Ising model on the star lattice, with J₁, J₂, J₃, J₄, J₅ and J₆

The infinite star lattice has sites (0,−5), (−5,0), (5,0), (3,1), (1,3), (0,5), repeated with periods (4,4) and (−4,8), with metric R² = x² + xy + y². Each site has a spin σ = ±1, and H = Σ J σᵢσⱼ, counting each pair once, with couplings labelled by symmetry class.

class | R² | example | pairs per site
1 | 3 | (5,0) to (3,1) | 1
2 | 4 | (3,1) to (1,3) | 1/2
3 | 13 | (5,0) to (1,3) | 2
4 | 25 | (5,0) to (0,5) | 1
5 | 27 | (7,0) to (1,3) | 1
6 | 28 | (5,0) to (−1,4) | 1

Bound the ground-state energy per site, E₀, for (J₁, J₂, J₃, J₄, J₅, J₆) = (5, 1, −1, −1, −1, 1), (8, 2, 1, 2, −1, −1), (4, 1, 2, −1, 1, 1), (6, 5, −1, −7, 1, −3) and (−5, −4, 5, −5, 2, −5).

With spatial averages C = ⟨σᵢσⱼ⟩, the energy per site is E = J₁C₁ + (1/2)J₂C₂ + 2J₃C₃ + J₄C₄ + J₅C₅ + J₆C₆. An inequality that holds in every state of a small cluster can be averaged over all the cluster's symmetry images. That makes it a linear constraint on these moments in any configuration, periodic or not. Below, a, b, c, … are the values on a cluster's sites, in order, and brackets give the classes of their pairs. Each step adds a constraint that the last optimum violates, and minimizes E again. The steps were picked from a wider search, with the final certificate known.

For (5, 1, −1, −1, −1, 1), E = 5C₁ + (1/2)C₂ − 2C₃ − C₄ − C₅ + C₆. Term by term, E ≥ −21/2 at the moments (C₁, C₂, C₃, C₄, C₅, C₆) = (−1, −1, 1, 1, 1, −1).
On the equilateral triangle a (4,−1), b (5,0), c (3,1) [all pairs in class 1], ⟨(a+b+c)²⟩ = 3 + 6C₁ ≥ 1, as the sum is odd, so L₁ = 1 + 3C₁ ≥ 0. It was −2 at the last optimum; now linear programming gives E ≥ −43/6 at (−1/3, −1, 1, 1, 1, −1).
On the triangle a (4,−1), b (5,0), c (1,3) [ab in class 1; ac, bc in 3], (a+b−c)² ≥ 1 gives L₂ = 1 + C₁ − 2C₃ ≥ 0. It was −4/3; now E ≥ −35/6 at (−1/3, −1, 1/3, 1, 1, −1).
On (7,0), (3,1), (1,3) [bc in 2; ab in 3; ac in 5], (b+c−a)² ≥ 1 gives L₃ = 1 + C₂ − C₃ − C₅ ≥ 0. It was −4/3; now E ≥ −31/6 at (−1/3, 1/3, 1/3, 1, 1, −1).
On (5,0), (3,1), (0,5) [ab in 1; bc in 3; ac in 4], (a+b−c)² ≥ 1 gives L₄ = 1 + C₁ − C₃ − C₄ ≥ 0. It was −2/3; now E ≥ −9/2 at (−1/3, 1/3, 1/3, 1/3, 1, −1).
On a (−5,0), b (−4,3), c (0,5), d (4,−1), e (1,−4) [ab in 3; de in 5; bc, cd, ea in 6], one of a = b, b ≠ c, c ≠ d, d = e, e ≠ a must fail. Their failure rates obey (1 − C₃)/2 + 3(1 + C₆)/2 + (1 − C₅)/2 ≥ 1, or L₅ = 3 − C₃ − C₅ + 3C₆ ≥ 0. It was −4/3; now E ≥ −73/18 at (−1/3, 1/3, 1/3, 1/3, 1, −5/9).
On a (−3,4), b (3,1), c (4,−1), d (1,−4), e (−5,0) [bc in 1; ab, cd in 5; de, ea in 6], one of a = b, b ≠ c, c = d, d ≠ e, e ≠ a must fail. Their failure rates obey 2(1 − C₅)/2 + (1 + C₁)/2 + 2(1 + C₆)/2 ≥ 1, or L₆ = 3 + C₁ − 2C₅ + 2C₆ ≥ 0. It was −4/9; now E ≥ −4 at (−1/3, 0, 1/3, 1/3, 2/3, −2/3).
The certificate is E + 4 = (5/4)L₁ + (1/8)L₂ + (1/2)L₃ + L₄ + (1/4)L₅ + (1/8)L₆, in which no term is negative. From above, a search of periodic cells suggests σ = −1 only at (0,−7), (5,−5), (1,−4), (4,−3), (−8,−1), (−3,−1), (5,0), (7,0), (3,1), (8,1), (15,1), (1,3), (8,3), (−3,4), (11,4), (0,5), (7,5), (0,7), (5,7), (1,8), (3,8), (4,11), (7,12), (3,13), with periods (−8,16), (20,8) (48-site cell). Per cell 32 of 48, 12 of 24, 32 of 96, 16 of 48, 8 of 48 and 40 of 48 pairs are antiparallel, which matches the optimum, so E₀ = −4.
Relative to the ordering energy (a uniformly random configuration’s energy minus this one’s), 4, the gap went 163%, 79%, 46%, 29%, 13%, 1.4%, 0, and dropping one constraint reopens it to 63% (L₁), 4.2% (L₂), 13% (L₃), 17% (L₄), 4.2% (L₅) or 1.4% (L₆). For general couplings the multipliers are (4J₁ + 3J₂ + 4J₃ + 2J₄ + 4J₅ + 2J₆)/12 on L₁, (4J₄ − 3J₂ − 8J₃ − 2J₅ − 2J₆)/8 on L₂, J₂/2 on L₃, −J₄ on L₄, (J₂ + 2J₅ + 2J₆)/4 on L₅ and (−3J₂ − 6J₅ − 2J₆)/8 on L₆. Varying J₃ alone, the proof holds for −19/4 ≤ J₃ ≤ −7/8.

For (8, 2, 1, 2, −1, −1), E = 8C₁ + C₂ + 2C₃ + 2C₄ − C₅ − C₆. With L₁ to L₆, E ≥ −29/3 at (−1/3, −1, −1, −1, 1, 1).
On the sites of L₄, (a+b+c)² ≥ 1 gives L₇ = 1 + C₁ + C₃ + C₄ ≥ 0. It was −4/3; now E ≥ −7 at (−1/3, −1, −1, 1/3, 1, 1).
On (5,0), (3,1), (1,3) [ab in 1; bc in 2; ac in 3], (a+b+c)² ≥ 1 gives L₈ = 1 + C₁ + C₂ + C₃ ≥ 0. It was −4/3; now E ≥ −19/3 at (−1/3, −1/3, −1/3, −1/3, 1, 1).
On a (1,−4), b (4,−1), c (0,5), d (−4,3), e (−5,0) [de in 3; ab in 5; bc, cd, ea in 6], one of a = b, b = c, c = d, d ≠ e, e = a must fail. Their failure rates obey (1 − C₅)/2 + 3(1 − C₆)/2 + (1 + C₃)/2 ≥ 1, or L₉ = 3 + C₃ − C₅ − 3C₆ ≥ 0. It was −4/3; now E ≥ −53/9 at (−1/3, −7/9, 1/9, −7/9, 1/9, 1).
The certificate is E + 53/9 = (17/9)L₁ + (2/3)L₃ + 2L₇ + (1/3)L₈ + (1/3)L₉. Take σ = −1 only where 7x + y ≡ 1, 2, 3, 5, 9, 10, 18, 19, 23 mod 24 (36-site cell). Per cell 24 of 36, 14 of 18, 40 of 72, 28 of 36, 8 of 36 and 4 of 36 pairs are antiparallel, and the moments are (−1/3, −5/9, −1/9, −5/9, 5/9, 7/9), so E₀ = −53/9.
Relative to the ordering energy, 53/9, the gap went 64%, 19%, 7.5%, 0, and dropping one constraint reopens it to 64% (L₁), 15% (L₃), 30% (L₇), 7.5% (L₈) or 7.5% (L₉). The simpler choice of σ = −1 only at (1,−9), (0,−5), (5,−5), (4,−3), (−5,0), (7,0), (−4,1), (3,1), (1,3), (−3,4), (−1,4), (0,7), with periods (8,8), (−8,16) (24-site cell) has moments (−1/3, −1/3, 0, −2/3, 2/3, 1/3), so the certificate's nonzero terms are L₈ = 1/3 and L₉ = 4/3, and it lies (1/3)·(1/3) + (1/3)·(4/3) = 5/9 above the lower bound.

For (4, 1, 2, −1, 1, 1), E = 4C₁ + (1/2)C₂ + 4C₃ − C₄ + C₅ + C₆. With L₁ to L₉, E ≥ −49/6 at (−1/3, 1/3, −1, 1, −1, −1).
On the sites of L₂, (a+b+c)² ≥ 1 gives L₁₀ = 1 + C₁ + 2C₃ ≥ 0. It was −4/3; now E ≥ −35/6 at (−1/3, −1/3, −1/3, 1, −1, −1).
On (4,−1), (5,0), (0,5) [ab in 1; bc in 4; ac in 6], (a−b+c)² ≥ 1 gives L₁₁ = 1 − C₁ − C₄ + C₆ ≥ 0. It was −2/3; now E ≥ −31/6 at (−1/3, −1/3, −1/3, 1, −1, −1/3).
On (4,−3), (7,0), (1,3) [all pairs in class 5], (a+b+c)² ≥ 1 gives L₁₂ = 1 + 3C₅ ≥ 0. It was −2; now E ≥ −9/2 at (−1/3, −1/3, −1/3, 1, −1/3, −1/3).
On a (4,−1), b (5,0), c (7,0), d (3,1), e (1,3) [ab, ad, bd in 1; bc, de in 2; ac, ae, be, cd in 3; ce in 5], ⟨(a+b+c+d+e)²⟩ = 5 + 6C₁ + 4C₂ + 8C₃ + 2C₅ ≥ 1, so L₁₃ = 2 + 3C₁ + 2C₂ + 4C₃ + C₅ ≥ 0. It was −4/3; now E ≥ −25/6 at (−1/3, 1/3, −1/3, 1, −1/3, −1/3).
The certificate is E + 25/6 = (11/12)L₁ + (3/2)L₁₀ + L₁₁ + (1/4)L₁₂ + (1/4)L₁₃. Take σ = −1 only where y ≡ 0, 1, 5, 7, 11, 12 mod 16 (24-site cell). Per cell 16 of 24, 4 of 12, 32 of 48, 0 of 24, 16 of 24 and 16 of 24 pairs are antiparallel, which matches the optimum, so E₀ = −25/6.
Relative to the ordering energy, 25/6, the gap went 96%, 40%, 24%, 8.0%, 0, and dropping one constraint reopens it to 20% (L₁), 24% (L₁₀), 16% (L₁₁), 12% (L₁₂) or 8.0% (L₁₃). For general couplings the multipliers are (4J₁ − J₂ − 4J₃ + 4J₆)/12 on L₁, (2J₃ − J₂)/2 on L₁₀, J₆ on L₁₁, (4J₅ − J₂)/12 on L₁₂, J₂/4 on L₁₃ and −J₄ − J₆ on (1 − C₄). Varying J₅ alone, the proof holds for J₅ ≥ 1/4. Below 1/4 the structure is beaten by σ = −1 only where x + y ≡ 0, 3, 5 mod 8 (12-site cell), with moments (−1/3, −1/3, −1/3, 1, 1, −1/3).

For (6, 5, −1, −7, 1, −3), E = 6C₁ + (5/2)C₂ − 2C₃ − 7C₄ + C₅ − 3C₆. With L₁ to L₁₃, E ≥ −177/14 at (1/21, −1, 1/21, 1, −1/3, 1).
On the sites of L₁₁, (a+b−c)² ≥ 1 gives L₁₄ = 1 + C₁ − C₄ − C₆ ≥ 0. It was −20/21; now E ≥ −137/14 at (1/21, −1, 1/21, 1, −1/3, 1/21).
On the sites of L₃, (a+b+c)² ≥ 1 gives L₁₅ = 1 + C₂ + C₃ + C₅ ≥ 0. It was −2/7; now E ≥ −19/2 at (0, −1, 0, 1, 0, 0).
On a (3,1), b (3,−4), c (1,−4), d (−4,1), e (−4,3), f (1,3) [bc, de, fa in 2; ab, cd, ef in 4], one of a = b, b ≠ c, c = d, d ≠ e, e = f, f ≠ a must fail. Their failure rates obey 3(1 − C₄)/2 + 3(1 + C₂)/2 ≥ 1, or L₁₆ = 4 + 3C₂ − 3C₄ ≥ 0. It was −2; now E ≥ −53/6 at (−1/3, −1, 1/3, 1/3, −1/3, 1/3).
On a (4,−1), b (5,0), c (3,1), d (−1,4), e (0,5) [ab, ac, bc, de in 1; cd, ce in 3; ad, be in 4; ae, bd in 6], ⟨(a+b+c−d−e)²⟩ = 5 + 8C₁ − 4C₃ − 4C₄ − 4C₆ ≥ 1, so L₁₇ = 1 + 2C₁ − C₃ − C₄ − C₆ ≥ 0. It was −2/3; now E ≥ −349/42 at (−1/7, −1/3, −1/7, 1, −1/3, −1/7).
On a (4,−3), b (5,0), c (7,0), d (3,1), e (1,3) [bd in 1; bc, de in 2; ab, ad, be, cd in 3; ac, ae, ce in 5], ⟨(a+b+c+d+e)²⟩ = 5 + 2C₁ + 4C₂ + 8C₃ + 6C₅ ≥ 1, so L₁₈ = 2 + C₁ + 2C₂ + 4C₃ + 3C₅ ≥ 0. It was −8/21; now E ≥ −247/30 at (−1/15, −1/3, −1/15, 1, −1/3, −1/15).
On (3,1), (−4,3), (1,3) [ac in 2; bc in 4; ab in a further class 7, with R² = 39], (a−b+c)² ≥ 1 gives 1 + C₂ − C₄ − C₇ ≥ 0. On (1,−4), (−4,1), (3,1) [ab in 4; ac in 7; bc in a further class 9, with R² = 49], (a−b+c)² ≥ 1 gives 1 − C₄ + C₇ − C₉ ≥ 0. On a (5,0), b (7,0), c (3,1), d (1,3), e (0,7) [ac in 1; ab, cd in 2; ad, bc, de in 3; bd, ce in 5; ae in 7; be in 9], ⟨(a+b+c+d+e)²⟩ = 5 + 2C₁ + 4C₂ + 6C₃ + 4C₅ + 2C₇ + 2C₉ ≥ 1, so 2 + C₁ + 2C₂ + 3C₃ + 2C₅ + C₇ + C₉ ≥ 0. Adding these three with weights 2, 1 and 1 cancels C₇ and C₉ and leaves L₁₉ = 5 + C₁ + 4C₂ + 3C₃ − 3C₄ + 2C₅ ≥ 0. It was −4/15; now E ≥ −49/6 at (0, −1/3, 0, 1, −1/3, 0).
The certificate is E + 49/6 = (1/6)L₁₂ + (1/4)L₁₄ + (1/2)L₁₆ + (11/4)L₁₇ + (1/4)L₁₉ + (7/4)(1 − C₄). Take σ = −1 only at (7,−7), (0,−5), (5,−5), (3,−4), (13,−4), (−8,−3), (11,−3), (−8,−1), (−3,−1), (−5,0), (5,0), (3,1), (8,1), (−4,3), (1,3), (−3,4), (11,4), (−5,5), (0,5), (−7,7), (12,7), (−9,8), (1,8), (−8,9), with periods (20,−16), (4,16) (48-site cell). Per cell 24 of 48, 16 of 24, 48 of 96, 0 of 48, 32 of 48 and 24 of 48 pairs are antiparallel, which matches the optimum, so E₀ = −49/6.
Relative to the ordering energy, 49/6, the gap went 55%, 20%, 16%, 8.2%, 1.7%, 0.82%, 0, and dropping one constraint reopens it to 4.1% (L₁₂), 1.7% (L₁₄), 9.2% (L₁₆), 8.2% (L₁₇) or 0.82% (L₁₉). As C₆ = −(1/6)L₁₂ − (7/4)L₁₄ − (1/3)L₁₆ + (3/4)L₁₇ + (1/4)L₁₉ + (5/4)(1 − C₄), any configuration within ε of E₀ has −7ε ≤ C₆ ≤ ε.

For (−5, −4, 5, −5, 2, −5), E = −5C₁ − 2C₂ + 10C₃ − 5C₄ + 2C₅ − 5C₆. With L₁ to L₁₉, E ≥ −229/9 at (1, 1, −1, 7/9, −1/3, 7/9).
On the sites of L₄, (b+c−a)² ≥ 1 gives L₂₀ = 1 − C₁ + C₃ − C₄ ≥ 0. It was −16/9; now E ≥ −149/9 at (1, 1, −1, −1, −1/3, 7/9).
On (4,−1), (7,0), (1,3) [ab, ac in 3; bc in 5], (a+b+c)² ≥ 1 gives L₂₁ = 1 + 2C₃ + C₅ ≥ 0. It was −4/3; now E ≥ −43/3 at (1, 1, −1/3, −1/3, −1/3, 1).
On the sites of L₈, (a−b+c)² ≥ 1 gives L₂₂ = 1 − C₁ − C₂ + C₃ ≥ 0. It was −4/3; now E ≥ −13 at (1/3, 1/3, −1/3, 1/3, −1/3, 1).
On (5,0), (3,1), (−1,4) [ab in 1; bc in 3; ac in 6], (b+c−a)² ≥ 1 gives L₂₃ = 1 − C₁ + C₃ − C₆ ≥ 0. It was −2/3; now E ≥ −101/9 at (1/9, 5/9, −1/3, 5/9, −1/3, 5/9).
On a (4,−1), b (5,0), c (3,1), d (1,3), e (0,5) [ab, ac, bc, de in 1; cd in 2; ad, bd, ce in 3; be in 4; ae in 6], ⟨(a+b−c+d−e)²⟩ = 5 − 4C₁ − 2C₂ + 6C₃ − 2C₄ − 2C₆ ≥ 1, so L₂₄ = 2 − 2C₁ − C₂ + 3C₃ − C₄ − C₆ ≥ 0. It was −8/9; now E ≥ −139/15 at (1/5, −1/5, −1/5, 3/5, −1/3, 3/5).
On the sites of L₁₇, ⟨(c+d+e−a−b)²⟩ = 5 + 4C₃ − 4C₄ − 4C₆ ≥ 1, so L₂₅ = 1 + C₃ − C₄ − C₆ ≥ 0. It was −2/5; now E ≥ −323/39 at (5/13, −3/13, −3/13, 5/13, −1/3, 5/13).
On a (3,−4), b (4,−3), c (4,−1), d (5,0), e (7,0), f (3,1), g (8,1), k (1,3), l (−1,4), m (0,5), add these lines, whose means follow the arrows:
  −3(kl + km) − 4(cd + cf + df) − 6(ab + eg) → −30C₁
  −2(bc + de + fk) → −6C₂
  6(ac + dg) + 4(bd + bf + ce + ck + dk + ef) + 3(fl + fm) → 42C₃
  −3(cl + dm) − 6(af + fg) → −18C₄
  2(be + bk + ek) → 6C₅
  −3(cm + dl) − 6(ad + cg) → −18C₆
Over 2¹⁰ states the least sum is −32, so L₂₆ = 16 − 15C₁ − 3C₂ + 21C₃ − 9C₄ + 3C₅ − 9C₆ ≥ 0. It was −24/13; now E ≥ −73/9 at (1/9, 1/9, −1/3, 5/9, −1/3, 1/9).
The certificate is E + 73/9 = (14/27)L₁₂ + (1/18)L₁₈ + (11/6)L₂₄ + (7/3)L₂₅ + (5/54)L₂₆. Take σ = −1 only where x + y ≡ 0, 1, 2 mod 6 (18-site cell). Per cell 8 of 18, 4 of 9, 24 of 36, 4 of 18, 12 of 18 and 8 of 18 pairs are antiparallel, which matches the optimum, so E₀ = −73/9.
Relative to the ordering energy, 73/9, the gap went 214%, 104%, 77%, 60%, 38%, 14%, 2.1%, 0, and dropping one constraint reopens it to 12% (L₁₂), 6.8% (L₂₄), 7.7% (L₂₅) or 2.1% (L₂₆). Dropping just L₁₈ costs nothing. The simpler choice of σ = +1 only where y ≡ 0 mod 2 (6-site cell) has moments (−1/3, 1, −1/3, −1/3, −1/3, 1), so the certificate's nonzero terms are L₁₈ = 4/3 and L₂₆ = 4, and it lies (1/18)·(4/3) + (5/54)·4 = 4/9 above the lower bound.

The searches whose results were kept took 0.2 s, with candidate clusters and inequalities already listed.